A sum of squares for a compass model on an infinite decorated chain of three sites per cell

Each site has a spin ½ with Pauli matrices X, Y, Z, and a string is a product of these. H is the sum of h over all shifts of the site numbers by multiples of 3. Enclose the ground-state energy per cell, e₀, for
  (a) h = −X₁X₂ + Y₁Y₃ + Z₂Z₃ + Z₂Z₄ + X₂X₆ + X₃X₆
  (b) h = −Z₁Z₂ − X₁X₃ − X₂X₃ − Z₂Z₄ − 2Y₂Y₆ − Z₃Z₆

Bounds are rounded outwards (lower ones down, upper ones up). Unless stated otherwise, percentages come from the rounded numbers as printed.

(a) Giving each term its own lowest eigenvalue, e₀ ≥ −6. The aim is to write the energy as a constant plus squares A†A, whose means cannot be negative. H is unchanged by shifts. Average the ground state over them, and write ≃ between operators that then have equal means. In A†A, two strings with real coefficients leave a cross term only if they commute, and a relative factor i reverses that. Take
  A₁ = 3Y₂Z₄X₆ − 4X₂Z₅Y₆ + 3X₃Z₅Y₆ − 2iX₂X₃
    A₁†A₁ = 38 − 24Z₂Z₄Z₅Z₆ − 12Z₂X₃Z₄X₆ − 24X₂X₃
  A₂ = Z₂Z₄ − 2X₃X₆ − 2X₄X₅
    A₂² = 9 − 4Z₂X₃Z₄X₆ + 8X₃X₄X₅X₆
  A₃ = 10 + 3Z₂Z₄ + 3X₂X₆ + 3X₃X₆ − 3X₄X₅ + 3Y₄Y₆ + 3Z₅Z₆
    A₃² = 154 + 60Z₂Z₄ + 60X₂X₆ + 60X₃X₆ − 60X₄X₅ + 60Y₄Y₆ + 60Z₅Z₆ + 18Z₂X₃Z₄X₆ + 18Z₂Z₄Z₅Z₆ + 18X₂X₃ − 18X₂X₄X₅X₆ − 18X₃X₄X₅X₆ ≃ 154 + 60Z₂Z₄ + 60X₂X₆ + 60X₃X₆ − 60X₁X₂ + 60Y₁Y₃ + 60Z₂Z₃ + 18Z₂X₃Z₄X₆ + 18Z₂Z₄Z₅Z₆ + 18X₂X₃ − 18X₂X₄X₅X₆ − 18X₃X₄X₅X₆
Let W = 3A₁†A₁ + 9A₂² + 4A₃², and compare it with the energy term by term:
operator | coefficient in W | in 240h
X₁X₂ | 4·(−60) = −240 | −240
Y₁Y₃ | 4·60 = 240 | 240
Z₂Z₃ | 4·60 = 240 | 240
Z₂Z₄ | 4·60 = 240 | 240
X₂X₆ | 4·60 = 240 | 240
X₃X₆ | 4·60 = 240 | 240
Z₂Z₄Z₅Z₆ | 3·(−24) + 4·18 = 0 | 0
Z₂X₃Z₄X₆ | 3·(−12) + 9·(−4) + 4·18 = 0 | 0
X₂X₃ | 3·(−24) + 4·18 = 0 | 0
X₃X₄X₅X₆ | 9·8 + 4·(−18) = 0 | 0
X₂X₄X₅X₆ | 4·(−18) = −72 | 0
1 | 3·38 + 9·9 + 4·154 = 811 | 0
So 240h ≃ W − 811 + 72X₂X₄X₅X₆. As ⟨W⟩ ≥ 0 and no string's mean exceeds 1 in size, e₀ ≥ (−811 − 72)/240 = −883/240 ≥ −3.6792.

For an upper bound, take these blocks side by side (unnormalized, with Z = 1 on ↑), repeated every six sites:
  4|↑↑↑⟩ + 4|↑↑↓⟩ + 5|↑↓↑⟩ + 3|↑↓↓⟩ + 3|↓↑↑⟩ + 5|↓↑↓⟩ + 4|↓↓↑⟩ + 4|↓↓↓⟩ on sites 1, 2 and 3, with ⟨Z₁⟩ = ⟨Z₂⟩ = 0, ⟨X₂⟩ = 32/33, ⟨X₃⟩ = ⟨X₁X₂⟩ = 31/33, ⟨Y₁Y₃⟩ = ⟨Z₂Z₃⟩ = −8/33
  4|↑↑↑⟩ − 4|↑↑↓⟩ − 5|↑↓↑⟩ + 3|↑↓↓⟩ − 3|↓↑↑⟩ + 5|↓↑↓⟩ + 4|↓↓↑⟩ − 4|↓↓↓⟩ on sites 4, 5 and 6, with ⟨Z₄⟩ = ⟨Z₅⟩ = 0, ⟨X₅⟩ = −32/33, ⟨X₆⟩ = −31/33, ⟨X₄X₅⟩ = 31/33, ⟨Y₄Y₆⟩ = ⟨Z₅Z₆⟩ = −8/33
A term's mean is the product of its parts' means in the blocks. The terms of h and of its shift by 3 give e₀ ≤ [−31/33 − 8/33 − 8/33 + (32/33)·(−31/33) + (31/33)·(−31/33) − 31/33 − 8/33 − 8/33 + (−32/33)·(31/33) + (−31/33)·(31/33)]/2 = −1168/363 ≤ −3.2176.

Hence −3.6792 ≤ e₀ ≤ −3.2176, a gap of 14% of the trial energy's depth below the spectrum's mean (at 0). A ring of 12 sites gives −3.401 (uncertified). Of the unrounded lower bound's slack in that ring, in shares rounded to add up, the squares in turn hold 43%, 16%, 31%, and the leftover terms 10%.

(b) Term by term, e₀ ≥ −7. Average as before. Take
  A₁ = 5 − 3Z₁Z₂ − 3X₂X₃ − 3Y₂Y₆ − iY₂X₃Z₄ − iX₂Y₃Z₆
    A₁†A₁ = 54 − 30Z₁Z₂ − 30X₂X₃ − 30Y₂Y₆ + 6Z₁X₂X₃Z₄ − 6Z₁Y₂Y₃Z₆ − 6Z₂Z₄ − 6Z₃Z₆ + 2Z₂Z₃Z₄Z₆
  A₂ = 12 − 4Z₂Z₄ − 5Y₂Y₆ − 4Z₃Z₆ − 5X₄X₆ + 3iZ₁Y₂X₃
    A₂†A₂ = 235 − 96Z₂Z₄ − 120Y₂Y₆ − 96Z₃Z₆ − 120X₄X₆ + 32Z₂Z₃Z₄Z₆ − 24Z₁X₂X₃Z₄ + 24Z₁Y₂Y₃Z₆ ≃ 235 − 96Z₂Z₄ − 120Y₂Y₆ − 96Z₃Z₆ − 120X₁X₃ + 32Z₂Z₃Z₄Z₆ − 24Z₁X₂X₃Z₄ + 24Z₁Y₂Y₃Z₆
Let W = 4A₁†A₁ + A₂†A₂:
operator | in W | in 120h
Z₁Z₂ | 4·(−30) = −120 | −120
X₁X₃ | −120 | −120
X₂X₃ | 4·(−30) = −120 | −120
Z₂Z₄ | 4·(−6) − 96 = −120 | −120
Y₂Y₆ | 4·(−30) − 120 = −240 | −240
Z₃Z₆ | 4·(−6) − 96 = −120 | −120
Z₁X₂X₃Z₄ | 4·6 − 24 = 0 | 0
Z₁Y₂Y₃Z₆ | 4·(−6) + 24 = 0 | 0
Z₂Z₃Z₄Z₆ | 4·2 + 32 = 40 | 0
1 | 4·54 + 235 = 451 | 0
So 120h ≃ W − 451 − 40Z₂Z₃Z₄Z₆. Thus e₀ ≥ (−451 − 40)/120 = −491/120 ≥ −4.0917.

For an upper bound, take the state, repeated every three sites:
  2|↑↓↑⟩ − |↓↑↑⟩ − 7|↓↓↓⟩ on sites 2, 4 and 6, with ⟨X₂⟩ = ⟨X₆⟩ = 0, ⟨Z₂⟩ = −23/27, ⟨Z₄⟩ = −26/27, ⟨Z₆⟩ = −22/27, ⟨Y₂Y₆⟩ = 14/27, ⟨Z₂Z₄⟩ = 22/27, ⟨X₄X₆⟩ = 7/27
This gives ⟨h⟩ = −(−26/27)·(−23/27) − 7/27 − 22/27 − 2·(14/27) − (−22/27)·(−22/27) = −2621/729 ≤ −3.5953.

Hence −4.0917 ≤ e₀ ≤ −3.5953, a gap of 14% of the trial energy's depth below the spectrum's mean (at 0). A ring of 12 sites gives −3.734. The squares hold 33%, 49%, and the leftover terms 18%.